CH₃ torsion in O-methyl thioformate: the A–E splitting

The CH₃ group of O-methyl thioformate (SMILES COC=S), with the dihedral S–C–O–C near 180°, turns about its C–O bond. In cm⁻¹, on 2π-periodic functions,

H = −7.06 d²/dφ² + V, V = 113(1 − cos 3φ)/2.

V was fitted to MP2/def2-TZVPP energies along a relaxed scan, and F = 7.06 comes from the reduced moment of inertia; the rounded numbers define H.

H mixes the waves exp(imφ) only within a class of m modulo 3. Let E_A and E_E be the lowest levels for m ≡ 0 and m ≡ 1, and bound δ = E_E − E_A. All claims are about this model, not about experiment.

Bounds, including derived ones, are rounded outwards (lower ones down, upper ones up). Widths, ratios and the difference of two Ritz values come from the printed numbers.

With c = cos 3φ, V = 56.5 − 56.5c ≥ 0. The positive function exp(bc) has local energy Hψ/ψ = V + 63.54(bc − b²(1 − c²)). At b = 0.53 that is 38.65161 − 22.8238c + 17.84839c², least at c = 0.639, so by Barta's inequality both levels are at least 31.35.

In plane waves the diagonal is 7.06m² + 56.5, and m is coupled to m ± 3 by −28.25. For E_E keep the 3 waves m = −2, 1, 4, whose diagonal entries are 84.74, 63.56, 169.46. The lowest eigenvector of this block is about (0.522, 0.833, 0.181), and gives E_E ≤ 39.70.

Since V ≥ 0 and E_E ≤ 39.7, on the omitted waves H − E_E is at least the diagonal matrix 7.06m² − 39.7, which is 136.8 at m = −5 and 306.24 at m = 7, and larger beyond. Eliminating them (a Schur complement) therefore takes at most Σₘ H_am H_mb/(7.06m² − 39.7) from the block, as a matrix in a and b. The corners lose 28.25²/136.8 = 5.8338 at m = −2 and 28.25²/306.24 = 2.6060 at m = 4. With 37.90 subtracted from its diagonal, the lowered block has the positive pivots 41.01, 6.198, 0.19. So E_E ≥ 37.90.

Keeping more waves of least |m| in each class gives:

waves | E_A | E_E | δ | width/final δ | time
1 | [−171, 57] | ≤ 63.6 | no bound | – | 2 ms
3 | [36.510, 37.227] | [37.90, 39.70] | [0.6, 3.2] | 1.5 | 9 ms
5 | [36.6603, 36.6635] | [38.436, 38.449] | [1.772, 1.789] | 0.0096 | 20 ms
7 | [36.660609, 36.660614] | [38.437578, 38.437602] | [1.776964, 1.776993] | 1.6×10⁻⁵ | 30 ms

With 1 wave the omitted floor, 28.24 at |m| = 2, is not above the rounded upper bound 63.6, so E_E has no Schur bound. Barta's bound misses E_A by 5.3, or 3.0 times δ, and the Schur bound overtakes it with 3 waves. The two levels' brackets separate with 3 waves. The difference of two Ritz values is no bound: with 1 wave it is 6.6. For O-methyl thioformate the splitting is 53.272 to 53.273 GHz, 0.252 of the free rotor's value 7.06 cm⁻¹.

Changing one thing at a time:

change | waves | E_A | δ | lower end/1.776964
CD₃ (F = 4.4) | 9 | [30.450, 30.451] | [0.4105, 0.4106] | 0.231
CT₃ (F = 3.49) | 9 | [27.541, 27.542] | [0.1732, 0.1733] | 0.0975
coefficient 113 lowered to 96 | 7 | [32.933, 32.934] | [2.303, 2.304] | 1.30
coefficient 113 raised to 130 | 7 | [40.052, 40.053] | [1.376, 1.377] | 0.774

Here H is Mathieu's operator with q = 113/63.54 ≈ 1.77841. The deep-well formula 381.24·√(2/π)·q^(3/4)·exp(−4√q) gives 2.260, which is 1.27 times the certified 1.776964.

Gaps and ratios use the printed bounds unless stated. Intermediate decimals and uncertified values are each rounded from full precision. The final splitting is the row with 7 waves.